Which excitation classes a density-matrix bound needs: HBSe, (8e, 8o)

The model geometry is linear, with these bond lengths in Å: B–Se 1.73; B–H 1.19. H is the Coulomb Hamiltonian of 8 electrons in the 8 natural orbitals of a ¹A₁ CASSCF/cc-pVDZ solution, with 16 inner orbitals (9 a₁, 1 a₂, 3 b₁, 3 b₂) kept full. This finite model is defined by its integrals in double precision, and its lower bounds say nothing about the continuum.

Orbitals (C2v labels; main atomic weights):
1 (a₁): σ(B–H); H 1s 47%, B 2p 31%
2 (a₁): σ(B–Se); Se 4p 63%, B 2s 20%
3 (b₁), 4 (b₂): π(B–Se); Se 4p 73%, B 2p 26%
5 (b₁), 6 (b₂): π*(B–Se); B 2p 67%, Se 4p 26%
7 (a₁): σ*(B–Se, B–H); B 2s 44%, Se 4p 28%
8 (a₁): σ*(B–H); H 1s 41%, B 2p 36%

The determinant Φ with occupations |22220000⟩ lies at −2425.0834 hartree. E is H's lowest singlet eigenvalue, in millihartree (mEh) from there, and −E will be called the correlation energy. If operators are sorted by whether each index is filled or empty in Φ, which classes tighten the lower bound?

Energy bounds are rounded outwards (lower ones down, upper ones up). The gaps and percentages that follow come from the printed numbers.

⟨H⟩ is linear in the one- and two-electron density matrices (the moments), so its minimum under conditions that every state obeys is a lower bound, here certified in interval arithmetic. The minimizing moments are called the optimum. With annihilators a, occupations n = a†a and their total N, ⟨B†B⟩ ≥ 0 for any linear combination B of monomials aa (D), a†a† (Q) or a†a (G). For aaa (T1) or a†aa (T2), the three-electron terms cancel in ⟨B†B + BB†⟩ ≥ 0. The moments are spin-invariant, and obey the sum rules ⟨X(N − 8)⟩ = ⟨XS_z⟩ = 0 for X = 1 or a†a.

Full CI (492 ¹A₁ functions) gives a state Ψ with the leading weights |22220000⟩ 0.927, |22111100⟩ 0.014, |22022000⟩ 0.010, |22200200⟩ 0.010, |21121010⟩ 0.0072, |21210110⟩ 0.0072 and occupations 1.979, 1.967, 1.951, 1.951, 0.052, 0.052, 0.030, 0.017. Ψ proves E ≤ −89.806 and is numerically exact, so a lower bound's gap to that is its own slack. DQG gives E ≥ −102.06 in 0.1 s, a gap of 12.254 mEh, or 14% of the correlation energy.

Write o for an annihilator on the filled orbitals 1, 2, 3 and 4, and v for one on the empty 5, 6, 7 and 8. The column Φ has ⟨B†B⟩, or ⟨B†B + BB†⟩, in Φ for a monomial B on distinct spin orbitals. Moments are uncertified. Barring one class of monomials from the B of DQG gives:
class | monomials | Φ | E ≥ without it | factor on the gap
oo (D) | C(8,2) = 28 | 1 | −105.98 | ×1.32
ov (D) | 8×8 = 64 | 0 | −102.95 | ×1.07
vv (D) | C(8,2) = 28 | 0 | −106.12 | ×1.33
o†o† (Q) | C(8,2) = 28 | 0 | −106.91 | ×1.40
o†v† (Q) | 8×8 = 64 | 0 | −102.67 | ×1.05
v†v† (Q) | C(8,2) = 28 | 1 | −106.53 | ×1.36
o†o (G) | 8×8 = 64 | 0 | −146.9 | ×4.66
o†v (G) | 8×8 = 64 | 0 | −520 | ×35.1
v†o (G) | 8×8 = 64 | 1 | −513 | ×34.5
v†v (G) | 8×8 = 64 | 0 | −128.9 | ×3.19

Without vv, the optimum violates D, for example on orbitals 3 [π(B–Se)], 5 [π*(B–Se)] and 8 [σ*(B–H)]. Take B₁ = a₃↓a₃↑, B₂ = a₅↓a₅↑ and B₃ = a₈↓a₈↑.
rounded mean of | Ψ | optimum
B₁†B₁ = n₃↑n₃↓ | 0.9635 | 0.9604
B₂†B₂ = n₅↑n₅↓ | 0.0140 | 0.0161
B₃†B₃ = n₈↑n₈↓ | 0.0045 | 0.0049
B₁†B₂ = a†₃↑a†₃↓a₅↓a₅↑ | −0.1021 | −0.1195
B₁†B₃ = a†₃↑a†₃↓a₈↓a₈↑ | −0.0031 | −0.0174
B₂†B₃ = a†₅↑a†₅↓a₈↓a₈↑ | 0.0014 | −0.0052
For B = B₁ + 6B₂ + 5B₃, the last column gives ⟨B†B⟩ = 0.9604 + 36×0.0161 + 25×0.0049 − 12×0.1195 − 10×0.0174 − 60×0.0052 = −0.2575, against 0.4078 in Ψ.

Without o†o†, the optimum violates Q, for example on orbitals 3, 4 [π(B–Se)]. Take B₁ = a†₃↑a†₃↓ and B₂ = a†₄↑a†₄↓.
rounded mean of | Ψ | optimum
B₁†B₁ = (1−n₃↑)(1−n₃↓) = 1 − n₃↑ − n₃↓ + n₃↑n₃↓ | 0.012 | 0.008
B₂†B₂ = (1−n₄↑)(1−n₄↓) = 1 − n₄↑ − n₄↓ + n₄↑n₄↓ | 0.012 | 0.008
B₁†B₂ = a₃↓a₃↑a†₄↑a†₄↓ = a†₄↑a†₄↓a₃↓a₃↑ | 0.003 | −0.015
In the last column the cross term's size exceeds the Cauchy–Schwarz limit √(0.008×0.008) = 0.008. For B = B₁ + B₂, ⟨B†B⟩ = 0.008 + 0.008 − 2×0.015 = −0.014, against 0.030 in Ψ.

Without o†v, the optimum violates G, for example on orbitals 2 [σ(B–Se)], 3 [π(B–Se)], 5 [π*(B–Se)] and 7 [σ*(B–Se, B–H)]. Take B₁ = a†₅↑a₃↑, B₂ = a†₂↑a₇↑ and B₃ = a†₂↓a₇↓.
rounded mean of | Ψ | optimum
B₁†B₁ = n₃↑(1−n₅↑) = n₃↑ − n₃↑n₅↑ | 0.972 | 0.868
B₂†B₂ = (1−n₂↑)n₇↑ = n₇↑ − n₂↑n₇↑ | 0.011 | 0.111
B₃†B₃ = (1−n₂↓)n₇↓ = n₇↓ − n₂↓n₇↓ | 0.011 | 0.111
B₁†B₂ = a†₃↑a₅↑a†₂↑a₇↑ = −a†₂↑a†₃↑a₇↑a₅↑ | 0.035 | 0.307
B₁†B₃ = a†₃↑a₅↑a†₂↓a₇↓ = −a†₂↓a†₃↑a₇↓a₅↑ | 0.050 | 0.306
B₂†B₃ = a†₇↑a₂↑a†₂↓a₇↓ = −a†₂↓a†₇↑a₇↓a₂↑ | 0.007 | −0.001
For B = B₁ − 2B₂ − 2B₃, the last column gives ⟨B†B⟩ = 0.868 + 4×0.111 + 4×0.111 − 4×0.307 − 4×0.306 − 8×0.001 = −0.704, against 0.776 in Ψ.

Now add one three-index class to DQG. An eigenvalue is the least value of a condition's mean square over B with coefficients of norm 1, here at the DQG optimum (– if above −10⁻⁵).
class | monomials | Φ | eigenvalue | E ≥ | gap closed
ooo (T1) | C(8,3) = 56 | 1 | – | −102.06 | 0%
oov (T1) | C(8,2)×8 = 224 | 0 | −0.0091 | −97.79 | 35%
ovv (T1) | 8×C(8,2) = 224 | 0 | −0.0061 | −98.02 | 33%
vvv (T1) | C(8,3) = 56 | 1 | – | −102.06 | 0%
o†oo (T2) | 8×C(8,2) = 224 | 0 | −0.0032 | −101.66 | 3.3%
o†ov (T2) | 8×8×8 = 512 | 0 | −0.0070 | −97.65 | 36%
o†vv (T2) | 8×C(8,2) = 224 | 1 | – | −102.06 | 0%
v†oo (T2) | 8×C(8,2) = 224 | 1 | – | −102.06 | 0%
v†ov (T2) | 8×8×8 = 512 | 0 | −0.0059 | −98.64 | 28%
v†vv (T2) | 8×C(8,2) = 224 | 0 | – | −102.06 | 0%

Within o†ov, the DQG optimum violates T2, for example on orbitals 1 [σ(B–H)], 2 [σ(B–Se)] and 7 [σ*(B–Se, B–H)]. Take B₁ = a†₁↓a₇↑a₂↑ and B₂ = a†₂↓a₇↑a₂↑ (braces are anticommutators).
rounded mean of | Ψ | DQG
{B₁†, B₁} = (1−n₁↓)n₂↑n₇↑ + n₁↓(1−n₂↑)(1−n₇↑) = n₁↓ − n₁↓n₂↑ − n₁↓n₇↑ + n₂↑n₇↑ | 0.0083 | 0.0049
{B₂†, B₂} = n₂↑(1−n₂↓)n₇↑ + (1−n₂↑)n₂↓(1−n₇↑) | 0.0022 | −0.0003
{B₁†, B₂} = −[n₂↑n₇↑ − (1−n₂↑)(1−n₇↑)]a†₂↓a₁↓ = (1 − n₂↑ − n₇↑)a†₂↓a₁↓ | 0.0009 | 0.0030
The last column's −0.0003 for B₂ is already impossible, and the cross term makes it worse. For B = B₁ − 2B₂, ⟨B†B + BB†⟩ = 0.0049 − 4×0.0003 − 4×0.0030 = −0.0083, against 0.0135 in Ψ. Alone, this 2×2 block gives E ≥ −101.93, closing 1.1% of the gap.

Two classes in the same B also bring their cross terms. The best six of the 21 pairs within T1 or T2:
pair | their separate shares | E ≥ | gap closed
o†ov with v†vv | 36% and 0% | −95.38 | 55%
o†oo with v†ov | 3.3% and 28% | −95.55 | 53%
o†ov with v†ov | 36% and 28% | −95.63 | 52%
oov with ovv | 35% and 33% | −95.84 | 51%
oov with vvv | 35% and 0% | −96.16 | 48%
o†ov with v†oo | 36% and 0% | −96.19 | 48%

Across o†ov and v†vv, the DQG optimum violates T2, for example on orbitals 3, 4 [π(B–Se)] and 5, 6 [π*(B–Se)]. Take B₁ = a†₄↓a₆↑a₃↑ and B₂ = a†₆↓a₆↑a₅↑.
rounded mean of | Ψ | DQG
{B₁†, B₁} = n₃↑(1−n₄↓)n₆↑ + (1−n₃↑)n₄↓(1−n₆↑) = n₄↓ − n₃↑n₄↓ + n₃↑n₆↑ − n₄↓n₆↑ | 0.0267 | 0.0323
{B₂†, B₂} = n₅↑n₆↑(1−n₆↓) + (1−n₅↑)(1−n₆↑)n₆↓ | 0.0091 | 0.0045
{B₁†, B₂} = [n₆↑ + (1−n₆↑)]a†₃↑a†₆↓a₅↑a₄↓ = a†₃↑a†₆↓a₅↑a₄↓ | 0.0134 | 0.0142
In the last column the cross term's size exceeds the Cauchy–Schwarz limit √(0.0323×0.0045) = 0.0121. For B = B₁ − 2B₂, ⟨B†B + BB†⟩ = 0.0323 + 4×0.0045 − 4×0.0142 = −0.0065, against 0.0095 in Ψ. Alone, this 2×2 block gives E ≥ −102.03, closing 0.2% of the gap.

Across o†oo and v†ov, the DQG optimum violates T2, for example on orbitals 3, 4 [π(B–Se)] and 5 [π*(B–Se)]. Take B₁ = a†₄↓a₄↑a₃↑ and B₂ = a†₅↓a₅↑a₃↑.
rounded mean of | Ψ | DQG
{B₁†, B₁} = n₃↑n₄↑(1−n₄↓) + (1−n₃↑)(1−n₄↑)n₄↓ = n₄↓ + n₃↑n₄↑ − n₃↑n₄↓ − n₄↑n₄↓ | 0.0091 | 0.0053
{B₂†, B₂} = n₃↑n₅↑(1−n₅↓) + (1−n₃↑)(1−n₅↑)n₅↓ | 0.0019 | 0.0002
{B₁†, B₂} = [n₃↑ + (1−n₃↑)]a†₄↑a†₅↓a₅↑a₄↓ = a†₄↑a†₅↓a₅↑a₄↓ | 0.0021 | 0.0048
In the last column the cross term's size exceeds the Cauchy–Schwarz limit √(0.0053×0.0002) = 0.0010. For B = B₁ − B₂, ⟨B†B + BB†⟩ = 0.0053 + 0.0002 − 2×0.0048 = −0.0041, against 0.0068 in Ψ. Alone, this 2×2 block gives E ≥ −102.02, closing 0.3% of the gap.

From the best pair, classes are added according to the eigenvalue that they expose at the last optimum.
added | eigenvalue | spin-adapted operators | E ≥ | gap over −E | DQG gap closed | seconds
o†ov, v†vv | −0.0093 | 280 | −95.38 | 6.2% | 55% | 0.4
v†oo | −0.0060 | 368 | −93.22 | 3.8% | 72% | 0.4
v†ov | −0.0024 | 560 | −91.658 | 2.1% | 85% | 0.9
o†oo | −0.00075 | 648 | −90.839 | 1.2% | 92% | 1.5
o†vv | −0.00059 | 736 | −90.287 | 0.54% | 96% | 1.7
ooo, oov, ovv, vvv | not calculated | 960 | −90.287 | 0.54% | 96% | 2.1

With 29% of the operators, o†ov and v†vv bring 57% of what all of T1 and T2 bring.